The best order of 6 unequal ions in a linear harmonic trap

6 classical particles move on the x axis: 3 of kind A (charge q = 1, trap energy 0.5x²), 2 of kind B (charge q = 1, trap energy 1.5x²) and 1 of kind C (charge q = 3, trap energy 0.5x²). A pair at distance r adds qq′/r. Find the order in the ground state, and enclose its energy E₀.

Bounds, including the cost of other orders, are rounded outwards (lower ones down, upper ones up), and the closest rival's energy down and its slack up. Percentages come from the printed bounds.

Clusters first. Write each trap energy as kx²/2. The k total 10, so Lagrange's identity bounds the trap energy below by Σ_pairs kk′r²/20, and each pair can be minimized alone.
pair | number | energy | best r | minimum
AA | 3 | (1/20)r² + 1/r | 2.154 | 0.6962
AB | 6 | (3/20)r² + 1/r | 1.494 | 1.0041
AC | 3 | (1/20)r² + 3/r | 3.107 | 1.4482
BB | 1 | (9/20)r² + 1/r | 1.036 | 1.4482
BC | 2 | (3/20)r² + 3/r | 2.154 | 2.0887
So E₀ ≥ 18.08. The sum of a triple's three such pair energies has the minimum (certified as below) AAA 2.3304 (×1), ABA 2.7630 (×6), AAC 3.8377 (×3), ABB 3.6613 (×3), ABC 4.5667 (×6), BBC 5.8327 (×1). Each pair lies in 4 triples, and dividing the total by 4 gives E₀ ≥ 18.65. The 15 clusters of 4, divided by 6, give 19.61. The 6 clusters of 5, divided by 4, give 20.50.

In a fixed order each pair energy is convex in x′ − x, so it lies above its tangent at trial positions, a constant force qq′/r². The particles then decouple. With G the net force on one from the others, minimizing kx²/2 − Gx gives E ≥ E_trial − Σ (kx − G)²/(2k) for that whole order. Take AABBAC at −2.1, −1.2, −0.4, 0.3, 1.1, 2.6. For each later particle, a row gives the distance, the pair energy and the force on that particle.
A₁ | 0.9, 1.1111, 1.235 | 1.7, 0.5882, 0.346 | 2.4, 0.4167, 0.174 | 3.2, 0.3125, 0.098 | 4.7, 0.6383, 0.136
A₂ | 0.8, 1.25, 1.563 | 1.5, 0.6667, 0.444 | 2.3, 0.4348, 0.189 | 3.8, 0.7895, 0.208
B₃ | 0.7, 1.4286, 2.041 | 1.5, 0.6667, 0.444 | 3, 1, 0.333
B₄ | 0.8, 1.25, 1.563 | 2.3, 1.3043, 0.567
A₅ | 1.5, 2, 1.333
particle | G | kx | slack
A₁ | −1.989 | −2.1 | 0.0062
A₂ | −1.169 | −1.2 | 0.00048
B₃ | −0.909 | −1.2 | 0.014
B₄ | 0.529 | 0.9 | 0.023
A₅ | 0.961 | 1.1 | 0.0097
C₆ | 2.577 | 2.6 | 0.00026
The rows' pair energies sum to 3.0668 + 3.141 + 3.0953 + 2.5543 + 2, and the trap adds 7.2850. The minimum for AABBAC is therefore in [21.088, 21.143].

trial for AABBAC | lower | upper | gap/E₀
equal spacing 0.9 from −2.25, matched to the equilibrium | 10 | 23 | 62%
equilibrium rounded to 0.1 | 21.088 | 21.143 | 0.26%
equilibrium rounded to 0.01 | 21.1286 | 21.1298 | 0.0057%
equilibrium rounded to 0.001 | 21.1295708 | 21.1295734 | 1.2×10⁻⁵%
Measured from the final upper bound, the cluster bounds leave 14%, 12%, 7.2% and 3.0%.

The closest rival, AAABBC, taken at −2.26, −1.42, −0.69, 0, 0.67, 2.33, has the unbalanced forces −0.018, 0.023, 0.002, 0.012, 0.015, −0.004, so it can't go below its energy less its slack, 21.570 − 0.001 = 21.569. Certifying all 30 orders (up to reflection) at their equilibria, in interval arithmetic, took 0.05 s. The table has the lowest 14 and the highest two.
rank | order | spacings | E, at least
1 | AABBAC | 0.88, 0.79, 0.66, 0.79, 1.51 | 21.1295726
2 | AAABBC | 0.84, 0.73, 0.69, 0.67, 1.66 | 21.570
3 | AABABC | 0.87, 0.78, 0.63, 0.64, 1.64 | 21.906
4 | ABBAAC | 1.00, 0.66, 0.67, 0.74, 1.47 | 21.918
5 | ABABAC | 0.98, 0.62, 0.64, 0.78, 1.50 | 22.073
6 | ABAABC | 0.97, 0.60, 0.62, 0.62, 1.63 | 22.95
7 | AABBCA | 0.88, 0.80, 0.66, 1.20, 1.17 | 23.22
8 | BABAAC | 0.61, 0.65, 0.67, 0.73, 1.46 | 23.61
9 | BAABAC | 0.59, 0.62, 0.62, 0.78, 1.49 | 23.87
10 | BBAAAC | 0.66, 0.60, 0.65, 0.72, 1.45 | 23.99
11 | ABBACA | 1.00, 0.65, 0.67, 1.14, 1.13 | 24.14
12 | ABABCA | 0.98, 0.61, 0.65, 1.19, 1.16 | 24.23
13 | BAAABC | 0.57, 0.61, 0.61, 0.60, 1.63 | 24.83
14 | AACBBA | 0.82, 1.03, 1.00, 0.66, 1.01 | 25.20
29 | BAAACB | 0.55, 0.58, 0.60, 0.94, 0.80 | 30.89
30 | BAACAB | 0.54, 0.59, 0.90, 0.87, 0.54 | 31.57
The first equilibrium's energy is at most 21.1295727. So 21.1295726 ≤ E₀ ≤ 21.1295727, and the ground state is AABBAC. Any inequivalent order costs at least 0.44 more, about 2.1% of E₀.